Foreseeing from small pieces where a 2-RDM bound needs help: one C=C bond and one C–C σ bond of the molecule OC1C=C1

The molecule C₃H₄O (SMILES OC1C=C1, with its heavy atoms numbered from the left). Bond lengths in Å: C2–C3 1.49; C3–C4 1.30. We keep 6 electrons in 6 localized RHF/6-31G* orbitals, and freeze the other 24. Filled in the mean field: 1 = σ(C3–C4), 2 = σ(C2–C3), 3 = π(C3–C4). Empty: 4 = π*(C3–C4), 5 = σ*(C2–C3), 6 = σ*(C3–C4).

H = Σ h_pq E_pq + ½ Σ (pq|rs)(E_pq E_rs − δ_qr E_ps), where E_pq = a_p†a_q + b_p†b_q, and a and b annihilate up and down electrons. Our bounds are for this finite model, defined by these rounded integrals, with h_pq = h_qp, (pq|rs) = (qp|rs) = (rs|pq) and all others zero. Repulsion integrals under 8 were replaced by their mean field. All energies are in millihartree.
h11 = −3405, h22 = −2971, h33 = −2627, h44 = −2348, h55 = −2132, h66 = −2153, h12 = −279, h15 = 107, h16 = −106, h23 = −13, h25 = 233, h26 = −94, h34 = −136, h45 = −2, h46 = 5, h56 = 12
(11|11) = 751, (11|22) = 427, (11|33) = 515, (11|44) = 512, (11|55) = 441, (11|66) = 678, (22|22) = 666, (22|33) = 403, (22|44) = 407, (22|55) = 614, (22|66) = 442, (33|33) = 461, (33|44) = 468, (33|55) = 404, (33|66) = 504, (44|44) = 503, (44|55) = 413, (44|66) = 526, (55|55) = 617, (55|66) = 456, (66|66) = 670
(12|12) = 17, (13|13) = 62, (14|14) = 22, (15|15) = 17, (16|16) = 144, (23|23) = 20, (24|24) = 17, (25|25) = 149, (26|26) = 16, (34|34) = 134, (35|35) = 13, (36|36) = 28, (45|45) = 17, (46|46) = 40, (56|56) = 21
(11|12) = 16, (11|15) = −31, (11|25) = −78, (11|26) = 15, (11|56) = −21, (22|12) = 30, (22|15) = −24, (22|16) = 59, (22|26) = 34, (22|34) = 77, (22|56) = −25, (33|12) = 18, (33|15) = −20, (33|25) = −51, (33|26) = 14, (33|56) = −18, (44|12) = 13, (44|15) = −16, (44|25) = −70, (44|26) = 11, (44|56) = −15, (55|12) = 25, (55|15) = −20, (55|16) = 70, (55|26) = 27, (55|34) = 78, (55|56) = −23, (66|12) = 17, (66|15) = −27, (66|25) = −86, (66|26) = 14, (66|56) = −21
(12|15) = −14, (12|26) = 13, (12|56) = −15, (13|23) = 15, (13|24) = 11, (13|35) = −11, (13|45) = −11, (13|46) = 45, (14|36) = 24, (15|26) = −13, (15|56) = 17, (16|25) = −47, (16|34) = 104, (23|24) = 17, (23|35) = −11, (23|45) = −15, (23|46) = 11, (24|35) = −12, (24|45) = −15, (24|46) = 8, (25|34) = −52, (26|56) = −16, (35|45) = 13, (35|46) = −9, (45|46) = −9

We want to raise a lower bound on the energy E of the lowest singlet. In a large molecule, trying every condition would be too slow. Can small pieces of it, as in the method of increments, tell us which to add? The variational 2-RDM (two-electron reduced density matrix) lower bound, or bootstrap, is a semidefinite program. Its unknowns are the one- and two-body moments (expectation values), and it minimizes ⟨H⟩ under conditions that the true state meets. The moments that it finds, the minimizer, need not be those of any state. They can be taken real, and averaged over spin rotations. We start with the sum rules ⟨N⟩ = 6, ⟨E_pq N⟩ = 6⟨E_pq⟩ and ⟨S²⟩ = 0, and with ⟨O†O⟩ ≥ 0 for every O that removes two electrons (the P condition), adds two (Q) or moves one (G). At each step we try several further conditions, and keep the cheapest that gains at least three quarters as much as the best.

For orbital 1, say, α1 = a1†a1, β1 = b1†b1, α1′ = 1 − α1, n1 = E11, m1 = 2 − n1, S1 is its spin, and z1, s1 and d1 project on zero, single and double occupation. A configuration lists the number of electrons in each orbital. The upper bound comes from a trial state, here the lowest singlet eigenvector, at −11013.299. Its main configurations, with their weights rounded down, are 222000 95.1%, 220200 2.5%, 121101 0.74%, 202020 0.71%, 211110 0.27%, 022002 0.26%. Numbers are computed in floating point unless they are called proved. Proved bounds are rounded outwards. Unproved energies and gains can be off by 1 in their last digit, as we round them so that they add up. Working uses the printed numbers, an expectation value given without working uses the unrounded moments, and a 0 may be a small number rounded.

We group each empty orbital with the filled one with which it has the largest exchange integral (pq|pq), which gives {1,6}, {2,5} and {3,4}. A piece is a few of these groups, with the other orbitals frozen at their mean-field occupations. P, Q and G are exact for two electrons or two holes, so the error starts with pairs of groups. We compare them with the lowest singlet of each such piece that has two to four empty orbitals.
piece | filled orbitals | largest integral that excites both | gap
{1,2,5,6} | σ(C3–C4) and σ(C2–C3) | (16|25) = −47 | 0.725
{1,3,4,6} | σ(C3–C4) and π(C3–C4) | (16|34) = 104 | 0.939
{2,3,4,5} | σ(C2–C3) and π(C3–C4) | (25|34) = −52 | 1.412
If these errors simply added, the whole bound's would be 3.076.

Step 1. P, Q and G give −11016.982, which leaves a gap of 3.683. We show a few of the moments, rounded, in units of 10⁻⁴. We mostly pick ones that differ a lot from the trial state's, or that a test below depends on.
moment | meaning | trial state | minimizer
d6 | σ*(C3–C4) doubly occupied | 32 | 40
m2m3 | holes in σ(C2–C3) times holes in π(C3–C4) | 44 | 115
m3n4 | holes in π(C3–C4) times electrons in π*(C3–C4) | 1166 | 1298
n5n6 | electrons in σ*(C2–C3) times electrons in σ*(C3–C4) | 15 | 74
S4·S6 | spin correlation of π*(C3–C4) and σ*(C3–C4) | −35 | −48
E43² | a pair from π(C3–C4) to π*(C3–C4) | −3189 | −3347
E52² | a pair from σ(C2–C3) to σ*(C2–C3) | −1723 | −1872
Against the trial state, the minimizer changes the terms of H that move no electrons by +5.72. Among the others, it saves most on moving a pair from σ(C2–C3) to σ*(C2–C3) (−2.22), then a pair from π(C3–C4) to π*(C3–C4) (−2.12), then two electrons from σ(C3–C4) and π(C3–C4) to π*(C3–C4) and σ*(C3–C4) (−1.79).
With K = n4 + n5 + n6 electrons excited, ⟨K(K − 1)⟩/⟨K⟩ would be 1 for double excitations alone. It is 1.06 in the trial state and 1.34 in the minimizer, whose excitations come in larger bunches.

To find the numbered tests, we scan thousands of simple inequalities at the minimizer, and pick a few that it breaks, favouring short ones with a large estimated gain.

(1) An odd number of electrons in σ(C3–C4), π(C3–C4) and π*(C3–C4) leaves a net spin. With Y = m1 − m3 + n4 − 1 and T = S1 + S3 + S4 + 2 S6, Y + 2Tz is odd, so its square is at least 1, and averaging over rotations gives 3Y² + 4T² ≥ 3.
⟨Y²⟩ = ⟨1 − m1 + 3 m3 − n4 + 2 z1 + 2 z3 + 2 d4 − 2 m1m3 + 2 m1n4 − 2 m3n4⟩ = 10000 − 171 + 3(695) − 705 + 2(39) + 2(300) + 2(298) − 2(117) + 2(110) − 2(1298) = 9873
⟨T²⟩ = ⟨¾ s1 + ¾ s3 + ¾ s4 + 3 s6 + 2 S1·S3 + 2 S1·S4 + 4 S1·S6 + 2 S3·S4 + 4 S3·S6 + 4 S4·S6⟩ = ¾(93) + ¾(94) + ¾(108) + 3(84) + 2(−41) + 2(25) + 4(−48) + 2(−46) + 4(24) + 4(−48) ≈ 61
⟨3Y² + 4T² − 3⟩ = 3(9873) + 4(61) − 30000 = −137, which is impossible. The trial state gives 249.

(2) The spin of σ*(C3–C4) can't pair fully with σ(C3–C4) and π*(C3–C4) at once. They have spin j ≤ 1, and its product with a spin ½ is at least −(j + 1)/2. So S6·(S1 + S4) ≥ −s6.
⟨s6 + S1·S6 + S4·S6⟩ = 84 + (−48) + (−48) = −12, which is impossible. The trial state gives 8.2.

Erdahl's T1 condition is ⟨O†O + OO†⟩ ≥ 0 for any sum O of products of three annihilators. The three-body terms cancel. T2 is like T1, but for products of a creator followed by two annihilators. Braces limit O to some orbitals. Doublet or quartet limits O to that spin. We can ask that a few orbitals have a positive reduced density matrix, with only the electron numbers and spins that the other orbitals can complete. Its higher moments are new unknowns, shared with any other condition on those orbitals.
A condition's cost is its number of Lagrange multipliers: one for an equation or inequality, and r(r + 1)/2 for each spin block with r rows, which makes 2034 for P, Q and G. Its gain is the rise in the bound when we add it and solve again. Its gain in its piece is defined in the same way, for the piece made of its own orbitals, with the conditions kept so far that lie there.
condition | cost | gain in its piece | gain
T1 on {1,3,4,6} | 220 | 0.699 | 0.203
quartet T2 on {1,2,5,6} | 300 | 0.709 | 0.482
quartet T2 on {1,3,4,6} | 300 | 0.699 | 0.245
quartet T2 on {2,3,4,5} | 300 | 1.302 | 0.781
density matrix of {1,2,5,6} | 860 | 0.725 | 1.414
density matrix of {2,3,4,5} | 860 | 1.412 | 0.986
We keep the density matrix of {1,2,5,6}, and the gap falls to 2.269.

Step 2.
moment | meaning | trial state | minimizer
z3 | π(C3–C4) empty | 267 | 310
m3n4 | holes in π(C3–C4) times electrons in π*(C3–C4) | 1166 | 1302
m3n5 | holes in π(C3–C4) times electrons in σ*(C2–C3) | 45 | 109
n4n5 | electrons in π*(C3–C4) times electrons in σ*(C2–C3) | 43 | 109
E43² | a pair from π(C3–C4) to π*(C3–C4) | −3189 | −3344
⟨K(K − 1)⟩/⟨K⟩ is 1.27, against 1.06 in the trial state.

The negative eigenvalues of the whole T1 matrix, over spin orbitals, add up to −444 in those units, with most weight on products of the orbitals 235 (11%), 245 (9%), 134 (9%) and 346 (8%). Those of T2 add up to −2067, led by 3†34 (6%), 4†34 (5%), 4†25 (5%) and 3†25 (5%).

(3) The spin of σ*(C3–C4) can couple to π(C3–C4) only while that holds one electron, and S3·S6 is −¾ in a singlet and ¼ in a triplet. So S3·S6 ≤ ¼ s3.
⟨¼ s3 − S3·S6⟩ = ¼(64) − 23 = −7, which is impossible. The trial state gives 7.4.

(4) This tests the amplitude for moving two electrons from σ(C2–C3) and π*(C3–C4) to π(C3–C4) and σ*(C2–C3) with the T2 operators u = b2†a2a5, v = b2†a3a4 and w = b3†a2a4, writing (u,v) for ⟨u†v + vu†⟩.
(u,u) = ⟨α2β2′α5 + α2′β2α5′⟩ = ⟨½ m2 − z2 + ⅔ S2·S5⟩ = ½(212) − 87 + ⅔(−17) ≈ 7.7
(v,v) = ⟨β2′α3α4 + β2α3′α4′⟩ = ⟨½ m3 − ¼ m2m3 + ¼ m2n4 − ¼ m3n4 + ⅓ S2·S3 + ⅓ S2·S4 + ⅓ S3·S4⟩ = ½(684) − ¼(105) + ¼(106) − ¼(1302) + ⅓(−5) + ⅓(3) + ⅓(−41) ≈ 2.4
(w,w) = ⟨α2β3′α4 + α2′β3α4′⟩ = ⟨½ m2 − ¼ m2m3 − ¼ m2n4 + ¼ m3n4 + ⅓ S2·S3 + ⅓ S2·S4 + ⅓ S3·S4⟩ = ½(212) − ¼(105) − ¼(106) + ¼(1302) + ⅓(−5) + ⅓(3) + ⅓(−41) ≈ 364
(u,v) = ⟨a2†a5†a4a3⟩ = ⟨⅙ E23E54 − ⅙ E53E24⟩ = ⅙(32) − ⅙(33) ≈ −0.2
(u,w) = ⟨−a5†b3†b2a4⟩ = ⟨−⅓ E32E54 − ⅙ E52E34⟩ = −⅓(304) − ⅙(−278) = −55
(v,w) = ⟨−a3†b3†b2a2⟩ = ⟨−½ E32²⟩ = −½(77) = −38.5
For O = 4u + 4v + w, (O,O) = 16(7.7) + 16(2.4) + 364 + 32(−0.2) + 8(−55) + 8(−38.5) ≈ −229, which is impossible. The trial state gives 208.

T2′ extends T2 by letting each of its two squares add its own single annihilators, on any of the same orbitals, to O.
condition | cost | gain in its piece | gain
T1 on {1,3,4,6} | 220 | 0.699 | 0.227
T1 on {2,3,4,5} | 220 | 1.302 | 0.638
quartet T2 on {2,3,4,5} | 300 | 1.302 | 0.487
density matrix of {2,3,4,5} | 860 | 1.412 | 0.845
T2′ on {1,2,5,6} | 2928 | 0.000 | 0.000
T2′ on {1,3,4,6} | 2928 | 0.937 | 0.335
We keep T1 on {2,3,4,5}, and the gap falls to 1.631.

Step 3.
moment | meaning | trial state | minimizer
m3 | holes in π(C3–C4) | 640 | 677
m1n6 | holes in σ(C3–C4) times electrons in σ*(C3–C4) | 206 | 231
m3n4 | holes in π(C3–C4) times electrons in π*(C3–C4) | 1166 | 1258
E43² | a pair from π(C3–C4) to π*(C3–C4) | −3189 | −3302
E61² | a pair from σ(C3–C4) to σ*(C3–C4) | −1073 | −1150

(5) This tests the amplitude for moving two electrons from π(C3–C4) and π*(C3–C4) to σ(C3–C4) and σ*(C3–C4) with the T2 operators u = b2†a1a6, v = b2†a3a4 and w = b2†a2a5.
(u,u) = ⟨α1β2′α6 + α1′β2α6′⟩ = ⟨½ m1 − ¼ m1m2 − ¼ m1n6 + ¼ m2n6 + ⅓ S1·S2 + ⅓ S1·S6 + ⅓ S2·S6⟩ = ½(165) − ¼(21) − ¼(231) + ¼(24) + ⅓(−11) + ⅓(−46) + ⅓(3) = 7.5
(v,v) = ⟨β2′α3α4 + β2α3′α4′⟩ = ⟨½ m3 − ¼ m2m3 + ¼ m2n4 − ¼ m3n4 + ⅓ S2·S3 + ⅓ S2·S4 + ⅓ S3·S4⟩ = ½(677) − ¼(58) + ¼(61) − ¼(1258) + ⅓(−21) + ⅓(10) + ⅓(−46) = 5.75
(w,w) = ⟨α2β2′α5 + α2′β2α5′⟩ = ⟨½ m2 − z2 + ⅔ S2·S5⟩ = ½(207) − 80 + ⅔(−17) ≈ 12.2
(u,v) = ⟨a1†a6†a4a3⟩ = ⟨⅙ E13E64 − ⅙ E63E14⟩ = ⅙(−43) − ⅙(−4) = −6.5
(u,w) = ⟨a1†a6†a5a2⟩ = ⟨⅙ E12E65 − ⅙ E62E15⟩ = ⅙(15) − ⅙(−5) ≈ 3.3
(v,w) = ⟨a2†a5†a4a3⟩ = ⟨⅙ E23E54 − ⅙ E53E24⟩ = ⅙(16) − ⅙(0) ≈ 2.7
For O = 2u + 2v − w, (O,O) = 4(7.5) + 4(5.75) + 12.2 + 8(−6.5) − 4(3.3) − 4(2.7) = −10.8, which is impossible. The trial state gives 9.2.

condition | cost | gain in its piece | gain
quartet T2 on {1,2,5,6} | 300 | 0.000 | 0.000
quartet T2 on {1,3,4,6} | 300 | 0.699 | 0.008
density matrix of {2,3,4,5} | 860 | 0.110 | 0.207
T2′ on {1,3,4,6} | 2928 | 0.937 | 0.157
We keep the density matrix of {2,3,4,5}, and the gap falls to 1.424.

Step 4. The unit is now 10⁻⁵.
moment | meaning | trial state | minimizer
d4 | π*(C3–C4) doubly occupied | 2682 | 2930
n4 | electrons in π*(C3–C4) | 6420 | 6808
m1n6 | holes in σ(C3–C4) times electrons in σ*(C3–C4) | 2065 | 2317
m3n4 | holes in π(C3–C4) times electrons in π*(C3–C4) | 11661 | 12614
E43² | a pair from π(C3–C4) to π*(C3–C4) | −31892 | −33121
Against the trial state, the minimizer changes the terms of H that move no electrons by +2.94. Among the others, it saves most on moving a pair from π(C3–C4) to π*(C3–C4) (−1.65), then a pair from σ(C3–C4) to σ*(C3–C4) (−1.25), then two electrons from σ(C2–C3) and π(C3–C4) to π*(C3–C4) and σ*(C2–C3) (−0.50).

The negative eigenvalues of T1 add up to −1211, led by 134 (9%), 345 (8%), 136 (8%) and 126 (8%). Those of T2 add up to −5985, led by 3†34 (6%), 4†34 (6%), 4†16 (5%) and 1†34 (5%).

(6) This tests the amplitude for moving two electrons from π(C3–C4) and π*(C3–C4) to σ(C3–C4) and σ*(C3–C4) with the T2 operators u = b4†a1a6, v = b4†a2a5 and w = b4†a3a4.
(u,u) = ⟨α1β4′α6 + α1′β4α6′⟩ = ⟨½ n6 + ¼ m1n4 − ¼ m1n6 − ¼ n4n6 + ⅓ S1·S4 + ⅓ S1·S6 + ⅓ S4·S6⟩ = 35
(v,v) = ⟨α2β4′α5 + α2′β4α5′⟩ = ⟨½ n5 + ¼ m2n4 − ¼ m2n5 − ¼ n4n5 + ⅓ S2·S4 + ⅓ S2·S5 + ⅓ S4·S5⟩ = 49
(w,w) = ⟨α3α4β4′ + α3′α4′β4⟩ = ⟨½ n4 − d4 + ⅔ S3·S4⟩ = 174
(u,v) = ⟨a1†a6†a5a2⟩ = ⟨⅙ E12E65 − ⅙ E62E15⟩ = 31
(u,w) = ⟨a1†a6†a4a3⟩ = ⟨⅙ E13E64 − ⅙ E63E14⟩ = −64
(v,w) = ⟨a2†a5†a4a3⟩ = ⟨⅙ E23E54 − ⅙ E53E24⟩ = 24
For O = 4u − 3v + 2w, (O,O) = 16(35) + 9(49) + 4(174) − 24(31) + 16(−64) − 12(24) = −359, which is impossible. The trial state gives 144.

condition | cost | gain in its piece | gain
T1 on {1,3,4,6} | 220 | 0.699 | 0.119
quartet T2 on {1,2,5,6} | 300 | 0.000 | 0.000
quartet T2 on {2,3,4,5} | 300 | 0.000 | 0.000
T2′ on {1,3,4,6} | 2928 | 0.937 | 0.230
T2′ on {2,3,4,5} | 2928 | 0.000 | 0.000
The last addition has raised the gain of T2′ on {1,3,4,6} from 0.157 to 0.230. We keep T2′ on {1,3,4,6}, and the gap falls to 1.194.

Step 5. The unit is now 10⁻⁴.
moment | meaning | trial state | minimizer
n4 | electrons in π*(C3–C4) | 642 | 671
z3 | π(C3–C4) empty | 267 | 284
m3n4 | holes in π(C3–C4) times electrons in π*(C3–C4) | 1166 | 1230
S3·S6 | spin correlation of π(C3–C4) and σ*(C3–C4) | 19 | 22
E43² | a pair from π(C3–C4) to π*(C3–C4) | −3189 | −3281

(7) This tests the spins and occupations of π(C3–C4), π*(C3–C4) and σ*(C3–C4) with the T2 operators u = b3†a3a4, v = b5†a4a5 and w = b6†a4a6.
(u,u) = ⟨α3β3′α4 + α3′β3α4′⟩ = ⟨½ m3 − z3 + ⅔ S3·S4⟩ = ½(665) − 284 + ⅔(−50) ≈ 15.2
(v,v) = ⟨α4α5β5′ + α4′α5′β5⟩ = ⟨½ n5 − d5 + ⅔ S4·S5⟩ = ½(207) − 81 + ⅔(−18) = 10.5
(w,w) = ⟨α4α6β6′ + α4′α6′β6⟩ = ⟨½ n6 − d6 + ⅔ S4·S6⟩ = ½(160) − 35 + ⅔(−35) ≈ 21.7
(u,v) = ⟨a3†b5†b3a5⟩ = ⟨−⅔ S3·S5⟩ = −⅔(8) ≈ −5.3
(u,w) = ⟨a3†b6†b3a6⟩ = ⟨−⅔ S3·S6⟩ = −⅔(22) ≈ −14.7
(v,w) = ⟨−a5†b6†b5a6⟩ = ⟨⅔ S5·S6⟩ = ⅔(−9) = −6
For O = u + v + w, (O,O) = 15.2 + 10.5 + 21.7 + 2(−5.3) + 2(−14.7) + 2(−6) = −4.6, which is impossible. The trial state gives 4.

condition | cost | gain in its piece | gain
T1 on {1,2,5,6} | 220 | 0.000 | 0.000
T1 on {1,3,4,6} | 220 | 0.000 | 0.000
quartet T2 on {2,3,4,5} | 300 | 0.000 | 0.000
density matrix of {1,3,4,6} | 860 | 0.002 | 0.280
T2′ on {1,2,5,6} | 2928 | 0.000 | 0.000
The last addition has cut the gain of T1 on {1,3,4,6} from 0.119 to 0.000. We keep the density matrix of {1,3,4,6}, and the gap falls to 0.914.

In one more step we solve with 4 conditions, but find none that narrows the gap, so we stop.

At three of the five steps, a condition with the largest gain in its piece also gained most in the whole. These five additions cost 5728. Leaving out each addition in turn would lose 1.487, 0.000, 0.342, 0.000 and 0.280. So T2′ on {1,3,4,6}, for one, could now be dropped. For comparison, P, Q and G would leave 1.036 with all of T1 at a cost of 2695, or 0.127 with all of T2′ at a cost of 30201.

For the conditions that we kept, the Lagrange multipliers write H as a constant plus terms with nonnegative expectation values (a sum-of-squares certificate, too long to print). Rounding them and the trial state, checking in exact arithmetic and rounding the result outwards proves −11014.215 ≤ E ≤ −11013.299.
Evaluating the certificate in the trial state shows where the remaining gap is, rounded so as to add up: 0.024 in P, 0.036 in Q, 0.552 in G, 0.075 in the density matrix of {1,2,5,6}, 0.095 in the density matrix of {2,3,4,5} and 0.132 in the density matrix of {1,3,4,6}. The other conditions have under 0.001 each.